Conserved strings in an Ising model with transverse fields on some sites on a graph of five sites and five bonds

Each site has a spin ½ with Pauli matrices X, Y, Z, and a string is a product of these. Find the lowest eigenvalue E₀, and the next, of
  (a) H = 4Z₁Z₂ + 4Z₁Z₃ + 4Z₂Z₄ + 4Z₃Z₄ + 4Z₄Z₅ − 2X₁ − X₄
  (b) H = −Z₁Z₂ − Z₁Z₃ − 4Z₂Z₄ − 4Z₃Z₄ − 4Z₄Z₅ − X₃ − X₅
  (c) H = Z₁Z₂ + Z₁Z₃ + 3Z₂Z₄ + 3Z₃Z₄ + 3Z₄Z₅ − 2X₃ − X₅
  (d) H = 4Z₁Z₂ + 4Z₁Z₃ + 4Z₂Z₄ + 4Z₃Z₄ + 2Z₄Z₅ − 2X₂ − X₃

Lower bounds are rounded down. Percentages come from the rounded numbers as printed.

(a) A sum Σ aP of mutually anticommuting strings squares to Σ a², so it is at least −√(Σ a²). Splitting the terms into such groups,
  −2X₁ + 4Z₁Z₂ ≥ −√(4 + 16) = −2√5
  −X₄ + 4Z₂Z₄ ≥ −√(1 + 16) = −√17
  4Z₁Z₃ + 4Z₃Z₄ + 4Z₄Z₅ ≥ −12 (term by term)
and E₀ ≥ −12 − 2√5 − √17 ≥ −20.5953.

The independent strings q₁ = Z₂Z₃ and q₂ = Z₂Z₅ commute with each other and with every term, so each can be set to ±1. Since Z₁Z₃ = q₁·Z₁Z₂, Z₃Z₄ = q₁·Z₂Z₄, Z₄Z₅ = q₂·Z₂Z₄,
  H = (4 + 4q₁)Z₁Z₂ − 2X₁ + (4 + 4q₁ + 4q₂)Z₂Z₄ − X₄.
Here Z₁Z₂ and X₁ anticommute, and Z₂Z₄ and X₄ anticommute, while the two groups commute. In a sector both groups and their product are traceless, so each gives a square root with either sign.

Each row is a sector. Its lowest level is the constant, if any, minus the length of each vector of coefficients.
q₁ q₂ | coefficients of Z₁Z₂, X₁ | coefficients of Z₂Z₄, X₄ | lowest level
+ + | (8, −2) | (12, −1) | −2√17 − √145 ≈ −20.288
+ − | (8, −2) | (4, −1) | −3√17 ≈ −12.369
− + | (0, −2) | (4, −1) | −2 − √17 ≈ −6.123
− − | (0, −2) | (−4, −1) | −2 − √17 ≈ −6.123

Each choice of the q's and of the roots' signs holds two states. So E₀ = −2√17 − √145 ≈ −20.2878, with two states. The next level is −3√17, and the gap is −√17 + √145 ≈ 7.9185. The first bound was 1.5% too low.

(b) Grouping the terms,
  −X₃ − 4Z₃Z₄ ≥ −√(1 + 16) = −√17
  −X₅ − 4Z₄Z₅ ≥ −√(1 + 16) = −√17
  −Z₁Z₂ − Z₁Z₃ − 4Z₂Z₄ ≥ −6 (term by term)
and E₀ ≥ −6 − 2√17 ≥ −14.2463.

The independent strings q₁ = Z₁Z₂ and q₂ = Z₁Z₄ commute with each other and with every term, so each can be set to ±1. Since Z₃Z₄ = q₂·Z₁Z₃, Z₁Z₂ = q₁, Z₂Z₄ = q₁q₂,
  H = −q₁ − 4q₁q₂ + (−1 − 4q₂)Z₁Z₃ − X₃ − 4Z₄Z₅ − X₅.
Here Z₁Z₃ and X₃ anticommute, and Z₄Z₅ and X₅ anticommute, while the two groups commute. In a sector both groups and their product are traceless, so each gives a square root with either sign.

q₁ q₂ | constant | coefficients of Z₁Z₃, X₃ | coefficients of Z₄Z₅, X₅ | lowest level
+ + | −5 | (−5, −1) | (−4, −1) | −5 − √17 − √26 ≈ −14.222
+ − | 3 | (3, −1) | (−4, −1) | 3 − √10 − √17 ≈ −4.285
− + | 5 | (−5, −1) | (−4, −1) | 5 − √17 − √26 ≈ −4.222
− − | −3 | (3, −1) | (−4, −1) | −3 − √10 − √17 ≈ −10.285

Each choice of the q's and of the roots' signs holds two states. So E₀ = −5 − √17 − √26 ≈ −14.2221, with two states. The next level is −3 − √10 − √17, and the gap is 2 − √10 + √26 ≈ 3.9367. The first bound was 0.17% too low.

(c) Grouping the terms,
  −2X₃ + 3Z₃Z₄ ≥ −√(4 + 9) = −√13
  −X₅ + 3Z₄Z₅ ≥ −√(1 + 9) = −√10
  Z₁Z₂ + Z₁Z₃ + 3Z₂Z₄ ≥ −5 (term by term)
and E₀ ≥ −5 − √10 − √13 ≥ −11.7679.

As before,
  H = q₁ + 3q₁q₂ + (1 + 3q₂)Z₁Z₃ − 2X₃ + 3Z₄Z₅ − X₅.

q₁ q₂ | constant | coefficients of Z₁Z₃, X₃ | coefficients of Z₄Z₅, X₅ | lowest level
+ + | 4 | (4, −2) | (3, −1) | 4 − 2√5 − √10 ≈ −3.634
+ − | −2 | (−2, −2) | (3, −1) | −2 − 2√2 − √10 ≈ −7.991
− + | −4 | (4, −2) | (3, −1) | −4 − 2√5 − √10 ≈ −11.634
− − | 2 | (−2, −2) | (3, −1) | 2 − 2√2 − √10 ≈ −3.991

Each choice of the q's and of the roots' signs holds two states. So E₀ = −4 − 2√5 − √10 ≈ −11.6344, with two states. The next level is −2 − 2√2 − √10, and the gap is 2 − 2√2 + 2√5 ≈ 3.6437. The first bound was 1.1% too low.

(d) Grouping the terms,
  −2X₂ + 4Z₁Z₂ ≥ −√(4 + 16) = −2√5
  −X₃ + 4Z₁Z₃ ≥ −√(1 + 16) = −√17
  4Z₂Z₄ + 4Z₃Z₄ + 2Z₄Z₅ ≥ −10 (term by term)
and E₀ ≥ −10 − 2√5 − √17 ≥ −18.5953.

The independent strings q₁ = Z₁Z₄ and q₂ = Z₄Z₅ commute with each other and with every term, so each can be set to ±1. Since Z₂Z₄ = q₁·Z₁Z₂, Z₃Z₄ = q₁·Z₁Z₃, Z₄Z₅ = q₂,
  H = 2q₂ + (4 + 4q₁)Z₁Z₂ − 2X₂ + (4 + 4q₁)Z₁Z₃ − X₃.
Here Z₁Z₂ and X₂ anticommute, and Z₁Z₃ and X₃ anticommute, while the two groups commute. In a sector both groups and their product are traceless, so each gives a square root with either sign.

q₁ q₂ | constant | coefficients of Z₁Z₂, X₂ | coefficients of Z₁Z₃, X₃ | lowest level
+ + | 2 | (8, −2) | (8, −1) | 2 − 2√17 − √65 ≈ −14.308
+ − | −2 | (8, −2) | (8, −1) | −2 − 2√17 − √65 ≈ −18.308
− + | 2 | (0, −2) | (0, −1) | −1
− − | −2 | (0, −2) | (0, −1) | −5

Each choice of the q's and of the roots' signs holds two states. So E₀ = −2 − 2√17 − √65 ≈ −18.3085, with two states. The next level is 2 − 2√17 − √65, and the gap is 4. The first bound was 1.6% too low.